Intermediate Hamiltonians for a harmonic trap with a Gaussian dimple

In the continuum in three dimensions, H = −½∇² + V(r) (ħ = 1, unit mass), with V(r) = r²/2 − e^(−8r²). Bound the lowest level E with ℓ = 2 and with ℓ = 3, by splitting off a solvable harmonic Hamiltonian H₀ and projecting the rest on N functions. Errors, in brackets, are relative to the kinetic energy.

Bounds are rounded outwards (lower ones down, upper ones up). Errors come from the printed numbers.

Write H = H₀ + W with W > 0. By Cauchy–Schwarz, W ≥ Σ|i⟩(B⁻¹)ᵢⱼ⟨j| for any N functions, where Bᵢⱼ = ⟨i|1/W|j⟩. Bazley takes H₀'s lowest eigenstates, so the levels are bounded below by those of an N×N matrix, but capped at the first level of H₀ that is left out. Ritz's upper bound uses ⟨i|W|j⟩ in place of B⁻¹. Integrals and eigenvalues are enclosed in interval arithmetic, and errors are measured from the middle of a validated node count's interval. The tables give that matrix's lowest eigenvalue, the cap, and the resulting bounds.

For ℓ = 2, 3.49953972 < E < 3.49953973, with a kinetic energy near 1.75, and the next level is between 5.498719 and 5.498720, with a kinetic energy near 2.75. The base potential 0.5r² − 1.25 leaves W = 1.25 − e^(−8r²). H₀'s levels begin 9/4, 4.25 and 6.25, and its first two reduced radial functions are r³e^(−r²/2) and (1 − 2r²/7)r³e^(−r²/2). In the first, ⟨1/W⟩ ≈ 0.80032585, whose inverse 1.2494911 replaces ⟨W⟩ = 10931/8748 ≈ 1.24954. For N = 2, with normalized functions, B ≈ [[0.800325850, 0.000545470876], [0.000545470876, 0.800917188]] and B⁻¹ ≈ [[1.24949165, −0.000850975998], [−0.000850975998, 1.24856911]].
N | matrix's lowest | cap | lower | Ritz | lower, next level
1 | 3.4994911 | 4.25 | 3.499491 (0.0028%) | 3.4995428 (0.00018%) | 4.25 (45%)
2 | 3.4994913 | 6.25 | 3.499491 (0.0028%) | 3.4995425 (0.00016%) | 5.49856 (0.0058%)
3 | 3.4994920 | 8.25 | 3.499492 (0.0027%) | 3.4995423 (0.00015%) | 5.49857 (0.0054%)
4 | 3.4994932 | 41/4 | 3.499493 (0.0027%) | 3.4995420 (0.00013%) | 5.49857 (0.0054%)
6 | 3.49949696 | 57/4 | 3.499496 (0.0025%) | 3.4995415 (0.00010%) | 5.49858 (0.0051%)

Lowering the base to 0.5r² − 4.2 makes W more nearly constant, but lowers the caps. In its lowest state, ⟨1/W⟩ ≈ 0.238121871, whose inverse 4.19953025 replaces ⟨W⟩ = 45922/10935 ≈ 4.19954. For N = 2, with normalized functions, B ≈ [[0.238121871, 0.0000443603499], [0.0000443603499, 0.238169456]] and B⁻¹ ≈ [[4.1995304, −0.00078218526], [−0.00078218526, 4.1986913]].
N | matrix's lowest | cap | lower | Ritz | lower, next level
1 | 3.49953025 | 1.3 | 1.30 (126%) | 3.4995428 (0.00018%) | 1.30 (153%)
2 | 3.49953009 | 3.3 | 3.30 (11%) | 3.4995425 (0.00016%) | 3.30 (80%)
3 | 3.49953008 | 5.3 | 3.4995300 (0.00056%) | 3.4995423 (0.00015%) | 5.30 (7.2%)
4 | 3.49953019 | 7.3 | 3.4995301 (0.00055%) | 3.4995420 (0.00013%) | 5.498690 (0.0011%)
6 | 3.49953076 | 11.3 | 3.4995307 (0.00052%) | 3.4995415 (0.00010%) | 5.498692 (0.0010%)
The cap sets the lower bound on E at N = 1 and 2.
The lowered base gives the better lower bound on E at N = 3, 4 and 6.

For ℓ = 3, 4.49994906 < E < 4.49994908, with a kinetic energy near 2.25, and the next level is between 6.499818 and 6.499819, with a kinetic energy near 3.25. With the base 0.5r² − 1.25, H₀'s levels begin 3.25, 5.25 and 7.25, and its first two reduced radial functions are r⁴e^(−r²/2) and (1 − 2r²/9)r⁴e^(−r²/2). In the first, ⟨1/W⟩ ≈ 0.800034284, whose inverse 1.24994643 replaces ⟨W⟩ = 98411/78732 ≈ 1.24995. For N = 2, with normalized functions, B ≈ [[0.8000342836, 0.00006485508662], [0.00006485508662, 0.8001231188]] and B⁻¹ ≈ [[1.249946442, −0.0001013161386], [−0.0001013161386, 1.249807665]].
N | matrix's lowest | cap | lower | Ritz | lower, next level
1 | 4.49994643 | 5.25 | 4.4999464 (0.00012%) | 4.49994920 (5.8×10⁻⁶%) | 5.25 (38%)
2 | 4.49994644 | 7.25 | 4.4999464 (0.00012%) | 4.49994920 (5.8×10⁻⁶%) | 6.499807 (0.00035%)
3 | 4.49994645 | 9.25 | 4.4999464 (0.00012%) | 4.49994919 (5.3×10⁻⁶%) | 6.499807 (0.00035%)
4 | 4.49994647 | 45/4 | 4.4999464 (0.00012%) | 4.49994918 (4.9×10⁻⁶%) | 6.499807 (0.00035%)
6 | 4.49994657 | 61/4 | 4.4999465 (0.00011%) | 4.499949167 (4.3×10⁻⁶%) | 6.499808 (0.00032%)

Lowering the base to 0.5r² − 4.2 makes W more nearly constant, but lowers the caps. In its lowest state, ⟨1/W⟩ ≈ 0.23809815918, whose inverse 4.199948473 replaces ⟨W⟩ = 413338/98415 ≈ 4.19995. For N = 2, with normalized functions, B ≈ [[0.2380981592, 5.512660380×10⁻⁶], [5.512660380×10⁻⁶, 0.2381056778]] and B⁻¹ ≈ [[4.199948475, −0.00009723787256], [−0.00009723787256, 4.199815854]].
N | matrix's lowest | cap | lower | Ritz | lower, next level
1 | 4.499948473 | 2.3 | 2.30 (98%) | 4.49994920 (5.8×10⁻⁶%) | 2.30 (129%)
2 | 4.499948470 | 4.3 | 4.30 (8.9%) | 4.49994920 (5.8×10⁻⁶%) | 4.30 (68%)
3 | 4.499948470 | 6.3 | 4.49994847 (0.000027%) | 4.49994919 (5.3×10⁻⁶%) | 6.30 (6.1%)
The cap sets the lower bound on E at N = 1 and 2.
The lowered base gives the better lower bound on E at N = 3.